A Delsarte–Yudin test of the axes through an extended cyclic code of length 24 and dimension 12 over GF(2) as a ground state of exp(−r²) on ℝP²³

N = 2048 undirected axes in ℝ²⁴ act as classical particles. Two at an angle θ have the distance r = sin θ. The energy E sums exp(−r²) over all 2096128 pairs, and E₀ is its minimum. The candidate is the axes through the sequences of length 23 over GF(2) that obey the linear recurrence with characteristic polynomial z¹² + z¹¹ + z¹⁰ + z⁹ + z⁸ + z⁵ + z² + 1, each followed by its sum, with each symbol replaced by ±1 and the whole vector normalized.

Bounds are rounded outwards (lower ones down, upper ones up). Unlike other decimals, differences from a bound (also as percentages) use its printed value.

Words that differ in w places have the inner product 1 − (1/12)w. The code is linear, and listing it gives each word's partners as 759 at w = 8, 2576 at w = 12, 759 at w = 16, 1 at w = 24. Opposite points share an axis, so the counts at ± each inner product are added and halved.

With t = cos²θ, a pair has f(t) = exp(t − 1). The zonal polynomials of ℝP²³ are P₁ = (24t − 1)/23, P₂ = (728t² − 156t + 3)/575, P₃ = (1792t³ − 840t² + 84t − 1)/1035, … Decimals are calculated from unrounded values, and then rounded.
t | partners n | f | P₁ | P₂ | P₃
0 | 1288 | 0.36787944 | −1/23 | 3/575 | −1/1035
1/9 | 759 | 0.41111229 | 5/69 | −433/46575 | 307/754515
So E/N = ½ Σ n f = 392.93147. The candidate's structure factors S_k = 1 + Σ n P_k are S₁ = 0, S₂ = 448/675, S₃ = 704/10935, so it's a 1-design. Any configuration's S_k are sums of squares, and for h = Σ c_k P_k,
2E/N = 2048c₀ − h(1) + Σ n (f − h) + Σ_(k≥1) c_k S_k.
A bound needs h ≤ f and c₁, c₂, … ≥ 0.

Interpolating f at its own 0, 1/9, 1/9 gives Newton coefficients 0.36787944, 0.38909564, 0.19814982, and h = 0.38412704 + 0.39247552 P₁ + 0.15650569 P₂. It proves E₀/N ≥ 392.8795, and misses the candidate by (c₂S₂)/2 ≈ 0.052.

In an ideal 2-design, the 2047 partners would have Σt = 253/3, Σt² = 115/13. Radau quadrature puts them at 0 and the root of 143t − 15, that is at 0, 0.1049, with weights 1243.02, 803.98. Let h touch f nearby. The divided differences of f at 0, 1/10, 1/10 are
order 0: 0.36787944, 0.40656966, 0.40656966
order 1: 0.38690219, 0.40656966
order 2: 0.19667474
Newton's products expand as
t = 1/24 + (23/24) P₁
t(t − 1/10) = 1/1560 + (23/210) P₁ + (575/728) P₂
So h = 0.38412644 + 0.39232183 P₁ + 0.15534063 P₂. The slack f − h = t(t − 1/10)² f⁽³⁾(ξ)/6 is nonnegative, like every derivative of f. Hence E₀/N ≥ (2048c₀ − h(1))/2 ≈ (2048 × 0.38412644 − 0.9317889)/2, and
392.8795 ≤ E₀/N ≤ 392.9315.

These bounds differ by 0.0520, which is 21% of the 0.244 saved over random positions. Of the slack, 0.7% comes from t = 1/9 and 99.3% from S₂.

Lower degrees give 392.36 (degree 1, contacts at 0.041).